Testing a trial state with one node for a Coulomb-plus-quadratic potential in four dimensions

(a) A particle in four dimensions has H = −∇² + V with V = r²/2 − 16/r (ħ²/2m = 1). E₀ < E₁ < … are its levels among radial states. Here ∇²ψ = ψ″ + 3ψ′/r, with weight r³. The state ψ = (r − 5/12)φ with φ = e^(−5r) has as many nodes as the eigenfunction of E₁, and mean energy C. Prove or refute the claim E₁ ≤ C.
(b) As in (a), with V = 9r² − 16/r, ψ = (r − 2/5)φ and φ = e^(−6r).

Bounds are rounded outwards (lower ones down, upper ones up), and C is rounded towards E₁. Gaps and percentages come from the rounded numbers as printed.

(a) The variational principle covers the trial state only if it is orthogonal to the exact lowest state. Here ψ′/φ = 37/12 − 5r. Averaging over the normalized φ², ⟨rⁿ⁺¹⟩/⟨rⁿ⟩ = (n + 4)/10, so ⟨1/r⟩ = 10/3, ⟨r⟩ = 2/5, ⟨r²⟩ = 1/5, ⟨r³⟩ = 3/25 and ⟨r⁴⟩ = 21/250. Then
  norm = ⟨r² − 5r/6 + 25/144⟩ = 1/5 − 1/3 + 25/144 = 29/720
  kinetic = ⟨25r² − 185r/6 + 1369/144⟩ = 5 − 37/3 + 1369/144 = 313/144
  potential = ⟨r⁴/2 − 5r³/12 + 25r²/288 − 16r + 40/3 − 25/(9r)⟩ = 21/500 − 1/20 + 5/288 − 32/5 + 40/3 − 250/27 = −250189/108000
so C = (313/144 − 250189/108000)/(29/720) = −15439/4350 > −3.550.

The Coulomb potential V₀ = −33/(2r) has levels eₙ = −1089/(4(2n + 3)²). Since
  r(V − V₀ − 47/50) = r³/2 − 47r/50 + 1/2 = (r − 4/5)²(r/2 + 31/40) + (1/40)(r − 2/5)² ≥ 0
min–max gives E₁ ≥ −1089/100 + 47/50 = −199/20.

A second Ritz value is always an upper bound. Take φ = e^(−10r/3) and the orthogonal χ = (r − 3/5)φ. Matrix elements are taken as (g, Hh) = ∫(g′h′ + Vgh). Averaging over the normalized φ², ⟨rⁿ⁺¹⟩/⟨rⁿ⟩ = 3(n + 4)/20, so ⟨1/r⟩ = 20/9, ⟨r⟩ = 3/5, ⟨r²⟩ = 9/20, ⟨r³⟩ = 81/200 and ⟨r⁴⟩ = 1701/4000. Then
  (φ, Hφ) = ⟨r²/2 + 100/9 − 16/r⟩ = 9/40 + 100/9 − 320/9 = −8719/360
  (φ, Hχ) = ⟨r³/2 − 3r²/10 + 100r/9 − 26 + 48/(5r)⟩ = 81/400 − 27/200 + 20/3 − 26 + 64/3 = 827/400
  (χ, Hχ) = ⟨r⁴/2 − 3r³/5 + 5081r²/450 − 36r + 141/5 − 144/(25r)⟩ = 1701/8000 − 243/1000 + 5081/1000 − 108/5 + 141/5 − 64/5 = −1839/1600
  ‖χ‖² = ⟨r² − 6r/5 + 9/25⟩ = 9/20 − 18/25 + 9/25 = 9/100
The Ritz values solve (E + 8719/360)(E + 613/48) = 683929/14400, so E₀ ≤ −26633/1440 − √((8243/1440)² + 683929/14400) < −27.454 and E₁ ≤ −26633/1440 + √((8243/1440)² + 683929/14400) < −9.536. That is less than C, so the claim is true here.

So −9.950 ≤ E₁ ≤ −9.536, a gap of 2.2% of the spacing E₁ − E₀ (18.8). Numerically (uncertified) E₁ ≈ −9.5504. On the same scale the lower bound misses it by 2.1%, and the upper by 0.077%.

(b) Here ψ′/φ = 17/5 − 6r. Averaging over the normalized φ², ⟨rⁿ⁺¹⟩/⟨rⁿ⟩ = (n + 4)/12, so ⟨1/r⟩ = 4, ⟨r⟩ = 1/3, ⟨r²⟩ = 5/36, ⟨r³⟩ = 5/72 and ⟨r⁴⟩ = 35/864. Then
  norm = ⟨r² − 4r/5 + 4/25⟩ = 5/36 − 4/15 + 4/25 = 29/900
  kinetic = ⟨36r² − 204r/5 + 289/25⟩ = 5 − 68/5 + 289/25 = 74/25
  potential = ⟨9r⁴ − 36r³/5 + 36r²/25 − 16r + 64/5 − 64/(25r)⟩ = 35/96 − 1/2 + 1/5 − 16/3 + 64/5 − 256/25 = −2167/800
so C = (74/25 − 2167/800)/(29/900) = 1809/232 > 7.79.

The Coulomb potential V₀ = −21/r has levels eₙ = −441/(2n + 3)². Since
  r(V − V₀ − 34/3) = 9r³ − 34r/3 + 5 = (r − 2/3)²(9r + 11) + (r − 1/3)² ≥ 0
min–max gives E₁ ≥ −441/25 + 34/3 = −473/75.

Take φ = √r·e^(−5r) and the orthogonal χ = (r − 1/2)φ. Averaging over the normalized φ², ⟨rⁿ⁺¹⟩/⟨rⁿ⟩ = (n + 5)/10, so ⟨1/r²⟩ = 25/3, ⟨1/r⟩ = 5/2, ⟨r⟩ = 1/2, ⟨r²⟩ = 3/10, ⟨r³⟩ = 21/100 and ⟨r⁴⟩ = 21/125. Then
  (φ, Hφ) = ⟨9r² + 25 − 21/r + 1/(4r²)⟩ = 27/10 + 25 − 105/2 + 25/12 = −1363/60
  (φ, Hχ) = ⟨9r³ − 9r²/2 + 25r − 77/2 + 45/(4r) − 1/(8r²)⟩ = 189/100 − 27/20 + 25/2 − 77/2 + 225/8 − 25/24 = 487/300
  (χ, Hχ) = ⟨9r⁴ − 9r³ + 109r²/4 − 56r + 69/2 − 6/r + 1/(16r²)⟩ = 189/125 − 189/100 + 327/40 − 28 + 69/2 − 15 + 25/48 = −1093/6000
  ‖χ‖² = ⟨r² − r + 1/4⟩ = 3/10 − 1/2 + 1/4 = 1/20
The Ritz values solve (E + 1363/60)(E + 1093/300) = 237169/4500, so E₀ ≤ −659/50 − √((2861/300)² + 237169/4500) < −25.16 and E₁ ≤ −659/50 + √((2861/300)² + 237169/4500) < −1.19. That is less than C, so the claim is true here.

So −6.31 ≤ E₁ ≤ −1.19, a gap of 20% of the spacing E₁ − E₀ (25.3). Numerically (uncertified) E₁ ≈ −1.717. On the same scale the lower bound misses it by 18%, and the upper by 2.1%.